Ground-state bootstrap of a double well coupled to three harmonic modes

On the whole of ℝ⁴, with ħ = 1, H = 0.5p_x² + 0.5p_y² + 0.25p_z² + 0.5p_w² + V and
  V = 0.5(x² − 1)² + 0.5(y − x²/4)² + (z − y)² + 2(w − x)².
Bound the ground energy E₀ on both sides.

Bounds, including derived ones, are rounded outwards (lower ones down, upper ones up). Widths and growth factors come from the printed numbers, and keep two significant digits.

Expanded, V = 0.53125x⁴ − 0.25x²y + x² − 4xw + 1.5y² − 2yz + z² + 2w² + 0.5. The ground state is invariant under (x, w) → (−x, −w). The partial derivatives of V are
  V_x = 2.125x³ − 0.5xy + 2x − 4w
  V_y = −0.25x² + 3y − 2z
  V_z = −2y + 2z
  V_w = −4x + 4w
Stationarity, ⟨[H, O]⟩ = 0, gives
  O = xp_x: ⟨p_x²⟩ = 2.125⟨x⁴⟩ − 0.5⟨x²y⟩ + 2⟨x²⟩ − 4⟨xw⟩
  O = yp_y: ⟨p_y²⟩ = −0.25⟨x²y⟩ + 3⟨y²⟩ − 2⟨yz⟩
  O = zp_z: ⟨p_z²⟩ = −4⟨yz⟩ + 4⟨z²⟩
  O = wp_w: ⟨p_w²⟩ = −4⟨xw⟩ + 4⟨w²⟩
  O = p_y: −0.25⟨x²⟩ + 3⟨y⟩ − 2⟨z⟩ = 0
  O = p_z: −2⟨y⟩ + 2⟨z⟩ = 0
So E₀ = ⟨ε⟩, with ε = 1.59375x⁴ − 0.625x²y + 2x² − 8xw + 3y² − 4yz + 2z² + 4w² + 0.5.

Every state has ⟨O†O⟩ ≥ 0, and the ground state also has ⟨O†[H, O]⟩ ≥ 0, as O cannot lower its energy. For O = ∂_x + W, with a polynomial W, these are ⟨P⟩ ≥ 0 and ⟨N⟩ ≥ 0, where
  P = xV_x + W² − W_x, N = ½V_xx − 2WV_x + 0.5W_x² + 0.5W_y² + 0.25W_z² + 0.5W_w², and likewise in the other variables, with their own ⟨p²⟩ from above as the first term of P.

From below:
  O = ∂_x + 1.6x − 1.3w: P₁ = 2.125x⁴ − 0.5x²y + 4.56x² − 8.16xw + 1.69w² − 1.6
  O = ∂_y + 1.6y − 0.8z − 0.2x²: P₂ = 0.04x⁴ − 0.89x²y + 0.32x²z + 5.56y² − 4.56yz + 0.64z² − 1.6
  O = ∂_z − 0.8y + 1.6z − 0.2x²: P₃ = 0.04x⁴ + 0.32x²y − 0.64x²z + 0.64y² − 6.56yz + 6.56z² − 1.6
  O = ∂_w − 1.3x + 1.5w: P₄ = 1.69x² − 7.9xw + 6.25w² − 1.5
  ε − 0.5P₁ − 0.5P₂ − 0.25P₃ − 0.5P₄ = 0.50125x⁴ − 0.01x²y − 1.125x² + 0.03xw + 0.06y² − 0.08yz + 0.04z² + 0.03w² + 3.25
This equals 2.6 + Σ vᵀGv, where the positive pivots of G's Gaussian elimination show that it is a sum of squares:
  v = (z, y, x², 1), G = [0.04, −0.04, 0, 0; −0.04, 0.06, −0.005, 0; 0, −0.005, 0.50125, −0.567; 0, 0, −0.567, 0.65], pivots ≈ 0.040, 0.020, 0.50, 0.0070
  v = (w, x), G = [0.03, 0.015; 0.015, 0.009], pivots ≈ 0.030, 0.0015
Hence E₀ ≥ 2.6.

Give weight 1 to x and weight 2 to y, z, w and each momentum. Both conditions, for all O up to a total weight, and stationarity, for products of two such O, form a semidefinite program in the moments. Its least and greatest ⟨H⟩ bound E₀, and its duals are checked exactly. The width between the bounds is relative to the zero-point energy, E₀ − min V ≈ 3.12.

constraints | free moments | lower | upper | width | seconds
⟨V⟩ with position moments only | 11 | 0 | none | — | 0.01
weight 2, without ⟨O†[H, O]⟩ ≥ 0 | 8 | 2.70 | none | — | 0.02
weight 2 (10 operators) | 8 | 2.70 | 3.26 | 0.18 | 0.04
weight 3 (18 operators) | 24 | 3.102 | 3.23 | 0.041 | 0.09
weight 4 (54 operators) | 66 | 3.120218 | 3.120266 | 1.5×10⁻⁵ | 1
weight 5 (90 operators) | 176 | 3.12023414 | 3.12023513 | 3.2×10⁻⁷ | 12

Trial states give E₀ ≤ 3.67 (Hartree product) and E₀ ≤ 3.12023467 (20 oscillator states a variable). The bootstrap's upper bound passes the first at weight 2.

With constraints left out at weight 4, each bound's distance from the opposite end of the best interval, [3.12023414, 3.12023467], grows by the factor in brackets:

restriction | lower | upper
no O above weight 2 mixes variables | 3.1111 (×550) | 3.207 (×2700)
⟨O†[H, O]⟩ ≥ 0 only to weight 3, stationarity kept | 3.107 (×790) | 3.23 (×3400)
⟨O†O⟩ only to weight 3 | 3.11986 (×22) | 3.1268 (×210)
no O of weight 4 acts on z | 3.11988 (×21) | 3.1235 (×100)
no O of weight 4 acts on w | 3.1188 (×86) | 3.140 (×620)

The same constraints bound other means. The further columns are uncertified.

mean of | certified at weight 4 | a loose optimum at weight 2, without ⟨O†[H, O]⟩ ≥ 0 | Hartree product state
y | [0.13881, 0.13885] | 0.27 | 0.14
z | [0.13881, 0.13885] | 0.27 | 0.14
x² | [0.55527, 0.55537] | 1.06 | 0.56
y² | [0.43151, 0.43153] | 0.48 | 0.31
z² | [0.43055, 0.43057] | 0.48 | 0.27
w² | [0.61334, 0.61345] | 1.09 | 0.59
x²y² | [0.24919, 0.24924] | not fixed | 0.17
z²w² | [0.26979, 0.26985] | not fixed | 0.16
y²w² | [0.27248, 0.27253] | not fixed | 0.18

The covariance of x² and y² is in [0.00953, 0.00964], so they are correlated. O = x + 0.91w + 0.06xy + 0.07xz − 0.1x³ has zero mean, ⟨O[H, O]⟩ ≤ 0.7988 and ⟨O²⟩ ≥ 1.6286, so E₁ − E₀ ≤ 0.491 (diagonalization gives 0.478). The harmonic approximation min V + ½Σω, with min V ≈ 0 and ω ≈ 0.50, 1.26, 1.93, 3.27, gives 3.48, which is provably too high.